H₂⁺ at a bond length of 10 in a spheroidal cavity, lowest πu state: a lower bound from the local energy, built term by term

An electron moves around two fixed nuclei on the z axis: A, of charge 1, at z = −5, and B, of charge 1, at z = 5. Its distances are a from A and b from B. A hard wall confines it to a + b ≤ 50. E is the lowest level with angular momentum 1 about the z axis. In atomic units, without the constant Coulomb energy between A and B,
  H = −∇²/2 + V, with V = −1/a − 1/b.
A large variational calculation gives E ≈ −0.232716 (computed). The task is to prove a lower bound without a basis set.

Use the prolate spheroidal coordinates λ = (a + b)/10 and μ = (a − b)/10, and let p = λ² − μ², so that 1 ≤ λ ≤ 5, −1 ≤ μ ≤ 1 and V = −2λ/(5p). The lowest state is unique and has no nodes beyond those that its symmetry forces, so it is χ times a function of λ and μ that is even in μ, where χ = x + iy. As ∇²χ = 0, ∇²(χf) = χΔf, where Δf = ∇²f + 2∇χ·∇f/χ. Then
  |∇λ|² = (λ² − 1)/(25p), |∇μ|² = (1 − μ²)/(25p), ∇λ·∇μ = 0, Δλ = 4λ/(25p), Δμ = −4μ/(25p).

The local energy of φ = χ exp(−S) is
  W = Hφ/φ = V + ΔS/2 − |∇S|²/2.
For any state ψ of this form, integration by parts gives ⟨ψ|H − W|ψ⟩ = ∫|∇ψ − ψ∇φ/φ|²/2 ≥ 0, so E ≥ inf W (Barta's inequality). Here S must be finite inside the region. It may have cusps, but no kink across a surface, which would add a delta function to W. W is concave in the coefficients of S, so optimizing them is a convex problem with one constraint for each configuration, and only a few constraints are active. Adding a multiple of f to S changes W at the rate Δf/2 − ∇S·∇f. It can raise the best bound by at most its coefficient times the sum of these rates, weighted by the active constraints' Lagrange multipliers. Limits are for ε → 0⁺. Where W diverges, the constraint is that its leading coefficient is not negative, and the rates are those of that coefficient. The rates use the printed coefficients. Multipliers and optimized values are only computed. The multipliers add up to 1, apart from those where W diverges, and negligible ones are left out. “Proved” means that W ≥ the bound, with its denominators cleared, was verified rigorously for all configurations by Bernstein subdivision. Proved bounds are rounded down, and the gaps and their percentages come from the bounds and E as printed.

Start with S = αλ + β ln(5 − λ), for which
  W = 2(α − 5)λ/(25p) − 2βλ/(25p(5 − λ)) − β(λ² − 1)/(50p(5 − λ)²) − (α − β/(5 − λ))²(λ² − 1)/(50p).
With β = 0 and α = 5, E ≥ −0.5 is proved, which leaves a gap of 0.27 to the computed E.
At the optimum, the active constraints are:
  (1) λ = 1.5, μ = 1 (on the axis, 2.5 from B): multiplier 1
  (2) λ = 1 + ε, μ = 1 (at B): εW → α/25 − β/100 − 1/5, multiplier 2.6
  (3) λ = 5 − ε, μ = 0 (at the wall, in the midplane): ε²W → −12β²/625 − 12β/625, multiplier 0.11

Each new term comes from a scan of simple ones, with constants sized from the variational wave function. Every candidate in turn is added, with all the coefficients roughly optimized, and one is picked by how much of the gap it closes, with a penalty for a long Δf. The other candidates shown are sampled afterwards, favouring those that gain, but leaving out any that beat it or nearly tie. Pairs of the candidates shown are tried too, though some may be skipped. A pair is kept only if it looks clearly better than those tried that include the term picked and have no tiny coefficient. The search also tries dropping a term that it added earlier, or changing any constant in it. These tries are reported only when they are adopted.

Round 1. About 30 candidates are tried for a term γf, including these:
  f = ln(3 − μ²), Δf = (2(5μ² − 1)/(3 − μ²) + 4(μ⁴ − μ²)/(3 − μ²)²)/(25p).
  f = μ²/λ, Δf = 2(1/λ − μ²/λ³ − 6μ²/λ)/(25p).
  f = λ/(2 + λ), Δf = (4λ/(2 + λ) + 2(1 − 3λ²)/(2 + λ)² + 2(λ³ − λ)/(2 + λ)³)/(25p).
  f = ln(λ), Δf = (1/λ² + 3)/(25p).
  f = μ², Δf = 2(1 − 5μ²)/(25p).
With all the coefficients optimized again:
  f | rates at (1), (2), (3) | weighted sum | best γ | bound
  ln(3 − μ²) | 0.064, 0.04, 0 | 0.17 | 3.3 | −0.249
  μ²/λ | −0.027, −0.12, 0 | −0.34 | −1.7 | −0.262
  λ/(2 + λ) | −0.019, 0.0089, 0 | 0.0041 | no gain (meaning under about 1% of what is left to gain)
  ln(λ) | −0.078, 0.04, 0 | 0.026 | no gain
  μ² | −0.13, −0.08, 0 | −0.34 | −1.2 | −0.242
Keep μ², so that S = αλ + β ln(5 − λ) + γμ².
With γ = −1.3, β = −0.2 and α = 3, E ≥ −0.2419 is proved, which leaves a gap of 0.0092.
At the optimum, the active constraints are:
  (1) λ = 1.377, μ = 0.67 (3.5 from B): multiplier 0.995
  (2) λ = 4.7, μ = 1 (on the axis, 19 from B): multiplier 0.005
Constraint (2) lies on μ = 1, where
  W = −2βλ/(25(5 − λ)(λ² − 1)) − β/(50(5 − λ)²) − 4γ/(25(λ² − 1)) + 2(α − 5)λ/(25(λ² − 1)) − (α − β/(5 − λ))²/50.

Round 2. About 30 candidates are tried for a term δf, including these:
  f = 1/λ, Δf = −2(1/λ³ + 1/λ)/(25p).
  f = ln(3 − μ²).
  f = ln(0.1 + μ²), Δf = (2(1 − 5μ²)/(0.1 + μ²) + 4(μ⁴ − μ²)/(0.1 + μ²)²)/(25p).
  f = ln(2 + μ) + ln(2 − μ), Δf = (−4μ/(2 + μ) − (1 − μ²)/(2 + μ)² + 4μ/(2 − μ) − (1 − μ²)/(2 − μ)²)/(25p).
  f = ln(1.3 + μ) + ln(1.3 − μ), Δf = (−4μ/(1.3 + μ) − (1 − μ²)/(1.3 + μ)² + 4μ/(1.3 − μ) − (1 − μ²)/(1.3 − μ)²)/(25p).
  f = ln(1 + μ²), Δf = (2(1 − 5μ²)/(1 + μ²) + 4(μ⁴ − μ²)/(1 + μ²)²)/(25p).
  f = λ/(2 + λ).
The rates are left out, because not all their weighted sums are reliable.
With all the coefficients optimized again:
  f | best δ | bound
  1/λ | 0.19 | −0.2402
  ln(3 − μ²) | −2.2 | −0.2378
  ln(0.1 + μ²) | −0.064 | −0.2391
  ln(2 + μ) + ln(2 − μ) | −4.6 | −0.2375
  ln(1.3 + μ) + ln(1.3 − μ) | −0.38 | −0.2389
  ln(1 + μ²) | −1.1 | −0.2351
  λ/(2 + λ) | −1.9 | −0.2396
Keep ln(1 + μ²), so that S = αλ + β ln(5 − λ) + γμ² + δ ln(1 + μ²).
With δ = −1.06, γ = −0.55, β = −0.2 and α = 2.92, E ≥ −0.2352 is proved, which leaves a gap of 0.0025.
At the optimum, the active constraints are:
  (1) λ = 1.385, μ = 0.75 (3.2 from B): multiplier 0.555
  (2) λ = 1.39, μ = 0 (in the midplane): multiplier 0.44
  (3) λ = 4.7, μ = 1 (on the axis, 19 from B): multiplier 0.005
Constraint (2) lies on μ = 0, where
  W = (γ + δ)/(25λ²) + 2(α − 5)/(25λ) − 2β/(25λ(5 − λ)) − β(λ² − 1)/(50λ²(5 − λ)²) − (α − β/(5 − λ))²(λ² − 1)/(50λ²).

Round 3. About 25 candidates are tried for a term ηf, including these:
  f = μ²/(0.3 + μ²), Δf = (2(1 − 5μ²)/(0.3 + μ²) + 2(9μ⁴ − 5μ²)/(0.3 + μ²)² + 8(μ⁴ − μ⁶)/(0.3 + μ²)³)/(25p).
  f = ln(0.1 + μ²).
  f = ln(0.3 + μ²), Δf = (2(1 − 5μ²)/(0.3 + μ²) + 4(μ⁴ − μ²)/(0.3 + μ²)²)/(25p).
  f = ln(5 + λ² − μ²), Δf = (4(λ² − μ² − λ⁴ + μ⁴)/(5 + λ² − μ²)² − 2(2 − 5λ² − 5μ²)/(5 + λ² − μ²))/(25p).
  f = μ⁶, Δf = 6(5μ⁴ − 9μ⁶)/(25p).
  f = λ/(2 + λ).
  f = ln(0.5 + λ), Δf = (4λ/(0.5 + λ) − (λ² − 1)/(0.5 + λ)²)/(25p).
With all the coefficients optimized again:
  f | rates at (1), (2), (3) | weighted sum | best η | bound
  μ²/(0.3 + μ²) | −0.021, 0.069, −0.0013 | 0.019 | 0.0076 | −0.23499
  ln(0.1 + μ²) | −0.060, 0.21, −0.0069 | 0.059 | 0.0023 | −0.23501
  ln(0.3 + μ²) | −0.040, 0.069, −0.0058 | 0.0081 | 0.018 | −0.23497
  ln(5 + λ² − μ²) | 0.0046, −0.0017, −0.046 | 0.0016 | 0.91 | −0.23409
  μ⁶ | 0.032, 0, −0.023 | 0.018 | 0.0074 | −0.23496
  λ/(2 + λ) | −0.0012, −0.00097, −0.0059 | −0.0011 | −2.0 | −0.23293
  ln(0.5 + λ) | −0.0032, −0.0026, −0.025 | −0.0030 | −0.69 | −0.23298
Keep λ/(2 + λ), so that S = αλ + β ln(5 − λ) + γμ² + δ ln(1 + μ²) + ηλ/(2 + λ).
With η = −1.95, δ = −1.03, γ = −0.56, β = 0 and α = 3.319, E ≥ −0.23294 is proved, which leaves a gap of 0.00022.
At the optimum, the active constraints are:
  (1) λ = 1.288, μ = 0.75 (2.7 from B): multiplier 0.4
  (2) λ = 1.29, μ = 0 (in the midplane): multiplier 0.39
  (3) λ = 2.22, μ = 0.74 (7.4 from B): multiplier 0.21
  (4) λ = 5 − ε, μ = 0 (at the wall, in the midplane): ε²W → −12β²/625 − 12β/625, multiplier 0.015

Round 4. About 18 candidates are tried for a term ζf, including these:
  f = ln(1.3 + μ) + ln(1.3 − μ).
  f = 1/λ², Δf = −2(3/λ⁴ + 1/λ²)/(25p).
  f = μ²/(0.3 + μ²).
  f = ln(0.5 + λ² − μ²), Δf = (4(λ² − μ² − λ⁴ + μ⁴)/(0.5 + λ² − μ²)² − 2(2 − 5λ² − 5μ²)/(0.5 + λ² − μ²))/(25p).
  f = ln(0.5 + λ + μ) + ln(0.5 + λ − μ), Δf = (4(λ − μ)/(0.5 + λ + μ) + (μ² − λ²)/(0.5 + λ + μ)² + 4(λ + μ)/(0.5 + λ − μ) + (μ² − λ²)/(0.5 + λ − μ)²)/(25p).
  f = μ⁶.
  f = μ²/(0.5 + λ), Δf = (2(1 − 5μ²)/(0.5 + λ) − 4λμ²/(0.5 + λ)² + 2μ²(λ² − 1)/(0.5 + λ)³)/(25p).
With all the coefficients optimized again:
  f | rates at (1), (2), (3), (4) | weighted sum | best ζ | bound
  ln(1.3 + μ) + ln(1.3 − μ) | 0.0057, −0.014, 0.00072, 0 | −0.0030 | −0.031 | −0.232826
  1/λ² | 0.0048, 0.0035, 0.017, 0 | 0.0069 | 0.0031 | −0.232912
  μ²/(0.3 + μ²) | −0.026, 0.080, −0.0065, 0 | 0.019 | 0.0085 | −0.232822
  ln(0.5 + λ² − μ²) | 0.028, 0.0026, −0.071, 0 | −0.0027 | no gain
  ln(0.5 + λ + μ) + ln(0.5 + λ − μ) | 0.024, 0.0040, −0.062, 0 | −0.0019 | no gain
  μ⁶ | 0.039, 0, 0.011, 0 | 0.018 | 0.0079 | −0.232793
  μ²/(0.5 + λ) | −0.0142, 0.0134, 0.00445, 0 | 0.00048 | no gain
Keep μ⁶, so that S = αλ + β ln(5 − λ) + γμ² + δ ln(1 + μ²) + ηλ/(2 + λ) + ζμ⁶.
With ζ = 0.008, η = −1.95, δ = −1.0008, γ = −0.5827, β = 0 and α = 3.3178, E ≥ −0.232795 is proved, which leaves a gap of 0.000079.
At the optimum, the active constraints are:
  (1) λ = 1.287, μ = 0.68 (3.0 from B): multiplier 0.428
  (2) λ = 1.29, μ = 0 (in the midplane): multiplier 0.32
  (3) λ = 2.21, μ = 0.68 (7.7 from B): multiplier 0.22
  (4) λ = 1.3, μ = 1 (on the axis, 1.5 from B): multiplier 0.03
  (5) λ = 2.2, μ = 0 (in the midplane): multiplier 0.002
  (6) λ = 5 − ε, μ = 0 (at the wall, in the midplane): ε²W → −12β²/625 − 12β/625, multiplier 0.015

Round 5. About 14 candidates are tried for a term κf, including these:
  f = ln(0.1 + μ²).
  f = μ²/(0.5 + λ).
  f = ln(1.2 − μ²), Δf = (2(5μ² − 1)/(1.2 − μ²) + 4(μ⁴ − μ²)/(1.2 − μ²)²)/(25p).
  f = μ²/(0.3 + μ²).
With all the coefficients optimized again:
  f | rates at (1), (2), (3), (4), (5), (6) | weighted sum | best κ | bound
  ln(0.1 + μ²) | −0.056, 0.24, −0.015, −0.21, 0.083, 0 | 0.043 | 0.0011 | −0.232766
  μ²/(0.5 + λ) | −0.00236, 0.0134, 0.00496, −0.132, 0.00306, 0 | 0.00042 | no gain
  ln(1.2 − μ²) | −0.028, −0.020, −0.0076, 1.2, −0.0069, 0 | 0.016 | 0.0056 | −0.232762
  μ²/(0.3 + μ²) | −0.024, 0.080, −0.0064, −0.041, 0.028, 0 | 0.013 | 0.0040 | −0.232756
Keep μ²/(0.3 + μ²), so that S = αλ + β ln(5 − λ) + γμ² + δ ln(1 + μ²) + ηλ/(2 + λ) + ζμ⁶ + κμ²/(0.3 + μ²).
With κ = 0.004, ζ = 0.006, η = −1.955, δ = −1.0305, γ = −0.5628, β = 0 and α = 3.3181, E ≥ −0.232758 is proved, which leaves a gap of 0.000042.
At the optimum, the active constraints are:
  (1) λ = 1.288, μ = 0.72 (2.8 from B): multiplier 0.39
  (2) λ = 1.287, μ = 0.24 (5.2 from B): multiplier 0.35
  (3) λ = 2.21, μ = 0.24 (9.9 from B): multiplier 0.2
  (4) λ = 2.2, μ = 0.7 (7.5 from B): multiplier 0.03
  (5) λ = 1.3, μ = 1 (on the axis, 1.5 from B): multiplier 0.03
  (6) λ = 5 − ε, μ = 0 (at the wall, in the midplane): ε²W → −12β²/625 − 12β/625, multiplier 0.015

Round 6. About 12 candidates are tried for a term νf, including these:
  f = 1/λ².
  f = ln(1.2 − μ²).
  f = μ²/(0.1 + μ²), Δf = (2(1 − 5μ²)/(0.1 + μ²) + 2(9μ⁴ − 5μ²)/(0.1 + μ²)² + 8(μ⁴ − μ⁶)/(0.1 + μ²)³)/(25p).
  f = λμ², Δf = 2(λ − 3λμ²)/(25p).
With all the coefficients optimized again:
  f | rates at (1), (2), (3), (4), (5), (6) | weighted sum | best ν | bound
  1/λ² | 0.0046, 0.0031, 0.016, 0.017, 0.013, 0 | 0.0070 | 0.0031 | −0.232740
  ln(1.2 − μ²) | −0.019, −0.025, −0.0083, −0.0065, 1.2, 0 | 0.018 | 0.0027 | −0.232744
  μ²/(0.1 + μ²) | −0.018, −0.034, −0.011, −0.0050, −0.019, 0 | −0.022 | −0.00063 | −0.232748
  λμ² | −0.0048, 0.035, 0.015, −0.038, −0.27, 0 | 0.0041 | no gain
Keep 1/λ², so that S = αλ + β ln(5 − λ) + γμ² + δ ln(1 + μ²) + ηλ/(2 + λ) + ζμ⁶ + κμ²/(0.3 + μ²) + ν/λ².
With ν = 0.0031, κ = 0.004, ζ = 0.006, η = −1.91, δ = −1.0304, γ = −0.56275, β = −0.007 and α = 3.31043, E ≥ −0.232742 is proved, which leaves a gap of 0.000026.

In all, S = 3.31043λ − 0.007 ln(5 − λ) − 0.56275μ² − 1.0304 ln(1 + μ²) − 1.91λ/(2 + λ) + 0.006μ⁶ + 0.004μ²/(0.3 + μ²) + 0.0031/λ²
gives E ≥ −0.232742. The gap is 0.0097% of the first one. Optimized, all the terms give −0.232740, and leaving out one that was added earlier would give:
  without μ²: −0.23389
  without ln(1 + μ²): −0.23448
  without λ/(2 + λ): −0.23361
  without μ⁶: −0.232806
  without μ²/(0.3 + μ²): −0.232777